Charge transfer with five strictly correlated electrons on 8 sites of a triangular lattice

A finite lattice model has five electrons, at most two per site. Along two unit vectors at 60°, the sites are A (3,0), B (2,1), C (0,2), D (1,2), E (9,0), F (6,1), G (9,1), H (6,2):

      A           E
     B       F     G
  C D         H

The softened Coulomb pair energy 120/√(r² + 1) is rounded to w = 85, 60, 54, 42, 38, 32, 29, 27, 26, 24, 21, 20, 18, 17, 16, 16, 15, 14 at squared distances r² = 1, 3, 4, 7, 9, 13, 16, 19, 21, 25, 31, 36, 43, 49, 52, 57, 67, 73. A pair on one site has w = 120. For 0 ≤ x ≤ 1 the mean occupations are ρ = A 0.8, B 0.7, C x, D 0.6, E 0.4, F 0.9, G 0.4, H 1.2 − x. A plan is a mixture of configurations (lists of occupied sites) with these means, and V(x) is the least mean repulsion of any plan.

The pair energies are
    A   B   C   D   E   F   G   H
A 120  85  42  54  20  32  18  27
B     120  60  85  18  29  17  26
C         120  85  15  21  14  20
D             120  16  26  16  24
E                 120  42  85  42
F                     120  38  85
G                         120  42
H                             120

Lower bounds. For a potential u on the sites, let c be the least of repulsion minus summed u over the 504 configurations. Averaging over a plan gives V(x) ≥ c + Σ u_i ρ_i(x), a line of slope u_C − u_H. Each u below is optimal at the stated x, and a configuration that attains c is in brackets.
1. At x = 0, u = (85, 110, 28, 73, 6, 116, 0, 142) has c = 427 − 481 = −54 (ABCFH) and Σuρ = 466 − 114x, so V ≥ 412 − 114x.
2. At x = 1, u = (126, 170, 118, 160, 7, 78, 0, 70) has c = 508 − 644 = −136 (ABCDH) and Σuρ = 472.8 + 48x, so V ≥ 336.8 + 48x.
3. Lines 1 and 2 cross at x ≈ 0.46, where u = (82, 107, 54, 96, 6, 78, 0, 71) has c = 355 − 320 = 35 (ABCEH) and Σuρ = 355.9 − 17x, so V ≥ 390.9 − 17x.
4. Lines 1 and 3 cross at x ≈ 0.22, where u = (82, 107, 28, 70, 6, 78, 0, 71) has c = 355 − 294 = 61 (ABCEH) and Σuρ = 340.3 − 43x, so V ≥ 401.3 − 43x.
5. Lines 2 and 3 cross at x ≈ 0.83, where u = (82, 126, 74, 116, 7, 78, 0, 70) has c = 355 − 359 = −4 (ABCEH) and Σuρ = 380.4 + 4x, so V ≥ 376.4 + 4x.
6. Lines 1 and 4 cross at x ≈ 0.15, where u = (85, 110, 28, 73, 6, 81, 0, 107) has c = 427 − 411 = 16 (ABCFH) and Σuρ = 392.5 − 79x, so V ≥ 408.5 − 79x.
7. Lines 3 and 5 cross at x ≈ 0.69, where u = (82, 107, 55, 97, 7, 78, 0, 70) has c = 355 − 321 = 34 (ABCEH) and Σuρ = 355.7 − 15x, so V ≥ 389.7 − 15x.

Upper bounds. At both ends, and wherever the highest line changes, a plan attains it:
x = 0: 0.4 ABFGH + 0.2 ADEFH + 0.2 BDEFH + 0.1 ABDHH + 0.1 ADFHH costs 0.4·399 + 0.2·368 + 0.2·393 + 0.1·498 + 0.1·504 = 412.
Lines 1 and 6, x = 3.5/35 = 0.1: 0.3 ABFGH + 0.2 ADEFH + 0.2 BDEFH + 0.1 ABCFH + 0.1 ABDHH + 0.1 ADFGH costs 0.3·399 + 0.2·368 + 0.2·393 + 0.1·427 + 0.1·498 + 0.1·362 = 400.6.
Lines 6 and 4, x = 7.2/36 = 0.2: 0.2 ABCFH + 0.2 ABFGH + 0.2 ADFGH + 0.2 BDEFH + 0.1 ABDEH + 0.1 ADEFH costs 0.2·427 + 0.2·399 + 0.2·362 + 0.2·393 + 0.1·397 + 0.1·368 = 392.7.
Lines 4 and 3, x = 10.4/26 = 0.4: 0.2 ABCFG + 0.2 ABCFH + 0.2 ADFGH + 0.2 BDEFH + 0.1 ABDEH + 0.1 ADEFH costs 0.2·356 + 0.2·427 + 0.2·362 + 0.2·393 + 0.1·397 + 0.1·368 = 384.1.
Lines 3 and 7, x = 1.2/2 = 0.6: 0.4 ABCFG + 0.2 ACDFH + 0.2 BDEFH + 0.1 ABDEH + 0.1 ADEFH costs 0.4·356 + 0.2·416 + 0.2·393 + 0.1·397 + 0.1·368 = 380.7.
Lines 7 and 5, x = 13.3/19 = 0.7: 0.4 ABCFG + 0.2 ACDFH + 0.2 BDEFH + 0.1 ABDEH + 0.1 ACDEF costs 0.4·356 + 0.2·416 + 0.2·393 + 0.1·397 + 0.1·353 = 379.2.
Lines 5 and 2, x = 39.6/44 = 0.9: 0.4 ABCFG + 0.2 ACDFH + 0.2 BCDEF + 0.1 ABDEH + 0.1 ACDEF costs 0.4·356 + 0.2·416 + 0.2·397 + 0.1·397 + 0.1·353 = 380.
x = 1: 0.4 ABCFG + 0.2 ACDEF + 0.2 BCDEF + 0.1 ABCDH + 0.1 ACDFH costs 0.4·356 + 0.2·353 + 0.2·397 + 0.1·508 + 0.1·416 = 384.8.
Mixing neighbouring plans attains it in between, so V is exact throughout. Its greatest sag below its end-to-end chord is 17.02, and relative to that the largest gap was 141% with 2 lines, 28% with 3, 17% with 4, 10% with 5 and 1.1% with 6.

At a kink two potentials are optimal, so their difference stops a combination of counts n from fluctuating:
x | slope | in every optimal plan
0.1 | −114 → −79 | n(FH) = 2
0.2 | −79 → −43 | n(CEG) − 11n(H) = −10
0.4 | −43 → −17 | n(CD) = 1
0.6 | −17 → −15 | n(CDE) − n(H) = 1
0.7 | −15 → 4 | n(BCD) = 2
0.9 | 4 → 48 | n(ABCD) = 3
For any bias b between 4 and 48, V(x) − bx is least at x = 0.9.